Casimir bounds for spins 1/2 on a pair of 6-rings joined by one bond

All 12 sites have spin s = 1/2. H = Σ J Sᵢ·Sⱼ over 13 bonds:
J = 4 on 1–7
J = 1 on 1–2, 1–6, 2–3, 3–4, 4–5, 5–6, 7–8, 7–12, 8–9, 9–10, 10–11, 11–12
Bound E₀, the lowest of its 4096 energies, by splitting H into solvable pieces.

Bounds are rounded outwards (lower ones down, upper ones up). Gaps, the slack and its shares come from the printed numbers.

If H is a sum of pieces, E₀ is at least the sum of their lowest eigenvalues. S(A) sums the spins on the sites A, so S(A)² = Σ s(s+1) + 2Σ Sᵢ·Sⱼ. Two such spins of sizes a and b, coupled to c (written a ⊗ b → c), have S(A)·S(B) = [c(c+1) − a(a+1) − b(b+1)]/2. Images are under the 8 symmetries generated by (8 12)(9 11), (2 6)(3 5) and (1 7)(2 8)(3 9)(4 10)(5 11)(6 12).

Minimizing each bond, E₀ ≥ −12×(1/2)×(1/2 + 1) − 4×(1/2)×(1/2 + 1) = −12. That would need S₁·S(2,6,7) = −3×0.75 = −2.25, below its minimum −1.25.

A star is a site with some of its neighbours. A linear program shares the couplings among stars:
  S₁·S(2,7) ≥ −(1/2)×(1 + 1) = −1; likewise S₁·S(6,7), S₇·S(1,8) and S₇·S(1,12)
  S₃·S(2,4) ≥ −(1/2)×(1 + 1) = −1; likewise S₅·S(4,6), S₉·S(8,10) and S₁₁·S(10,12)
Pairs in several pieces get their full J: 4×1 = 4 on 1–7 (and pairs equivalent by symmetry). So E₀ ≥ −4×1 − 4×1 = −8.

Any state's mean energy bounds E₀ from above. A collinear state with 2, 4, 6, 7, 9, 11 down satisfies every bond and gives −1 − 12×0.25 = −4. In a coupled state Sᵢ acts as gᵢS(A) (projection theorem), with g = 1 at first. Joining A to B adds the energy K times the product S(A)·S(B), where K = Σ J gᵢgⱼ over the bonds between them:
  Align S(4,6) to 1: g = 1/2.
  Align S(8,10) to 1: g = 1/2.
  S(4,6) with S₅, 1 ⊗ 1/2 → 1/2: product (0.75 − 2 − 0.75)/2 = −1, K = 2×1×(1/2) = 1, energy −1; g scales by (2 − 1)/0.75 = 4/3 and −1/3.
  S₂ with S(4,5,6), 1/2 ⊗ 1/2 → 1: product (2 − 0.75 − 0.75)/2 = 0.25, K = 0, energy 0; g scales by 1/2 and 1/2.
  S(2,4,5,6) with S₃, 1 ⊗ 1/2 → 1/2: product (0.75 − 2 − 0.75)/2 = −1, K = 1×(1/2) + 1×(1/3) = 5/6, energy −5/6; g scales by (2 − 1)/0.75 = 4/3 and −1/3.
  S(8,10) with S₉, 1 ⊗ 1/2 → 1/2: product (0.75 − 2 − 0.75)/2 = −1, K = 2×1×(1/2) = 1, energy −1; g scales by (2 − 1)/0.75 = 4/3 and −1/3.
  S(2…6) with S₇, 1/2 ⊗ 1/2 → 1: product (2 − 0.75 − 0.75)/2 = 0.25, K = 0, energy 0; g scales by 1/2 and 1/2.
  S(8,9,10) with S₁₂, 1/2 ⊗ 1/2 → 1: product (2 − 0.75 − 0.75)/2 = 0.25, K = 0, energy 0; g scales by 1/2 and 1/2.
  S(8,9,10,12) with S₁₁, 1 ⊗ 1/2 → 1/2: product (0.75 − 2 − 0.75)/2 = −1, K = 1×(1/3) + 1×(1/2) = 5/6, energy −5/6; g scales by (2 − 1)/0.75 = 4/3 and −1/3.
  S₁ with S(2…7), 1/2 ⊗ 1 → 1/2: product (0.75 − 0.75 − 2)/2 = −1, K = 1×(1/3) + 1×(2/9) + 4×(1/2) = 23/9, energy −23/9; g scales by (0.75 − 1)/0.75 = −1/3 and 4/3.
  S(1…7) with S(8…12), 1/2 ⊗ 1/2 → 0: product (0 − 0.75 − 0.75)/2 = −0.75, K = 1×(4/9)×(2/3) + 1×(2/3)×(2/3) = 20/27, energy −5/9.
So E₀ ≤ −2×1 − 2×5/6 − 23/9 − 5/9 = −61/9, with S = 0.

method | certified E₀ | relative gap to −7.2100
13 bonds | ≥ −12.0000 | 66%
+ 18 stars | ≥ −8.0000 | 11%
+ mixtures of S(A)², S(B)², S(A)·S(B) on pairs, ≤ 6 connected sites, stars or bicliques (<0.1 s) | ≥ −8.0000 | 11%
SDP, ⟨O†O⟩ ≥ 0 for O linear in the spins (19 moments, <0.1 s) | ≥ −12.0001 | 66%
SDP, O quadratic (290 moments, 0.2 s) | ≥ −7.2202 | 0.14%
collinear | ≤ −4.0000 | 45%
coupled | ≤ −6.7777 | 6.0%
diagonalization (blocks ≤ 297, <0.1 s) | −7.2101 to −7.2100 | 0

Uncertified ⟨Sᵢ·Sⱼ⟩, averaged over images, in the ground state (coupled state in brackets): −0.191 (−0.278) on 1–2, −0.657 (−0.500) on 1–7, −0.533 (−0.500) on 2–3, −0.421 (−0.417) on 3–4. The last split's slack, −7.21 + 8 = 0.79, divides among its pieces by how far their means in that state (from unrounded correlations) exceed their minima:
piece | mean | minimum | share with images
S₁·S(2,7) | −0.848 | −1 | 77%
S₃·S(2,4) | −0.954 | −1 | 23%

Diagonalization finds S = 0 for the ground state. It puts other total spins, led by 1, above −7.0368, so at least 0.1732 higher.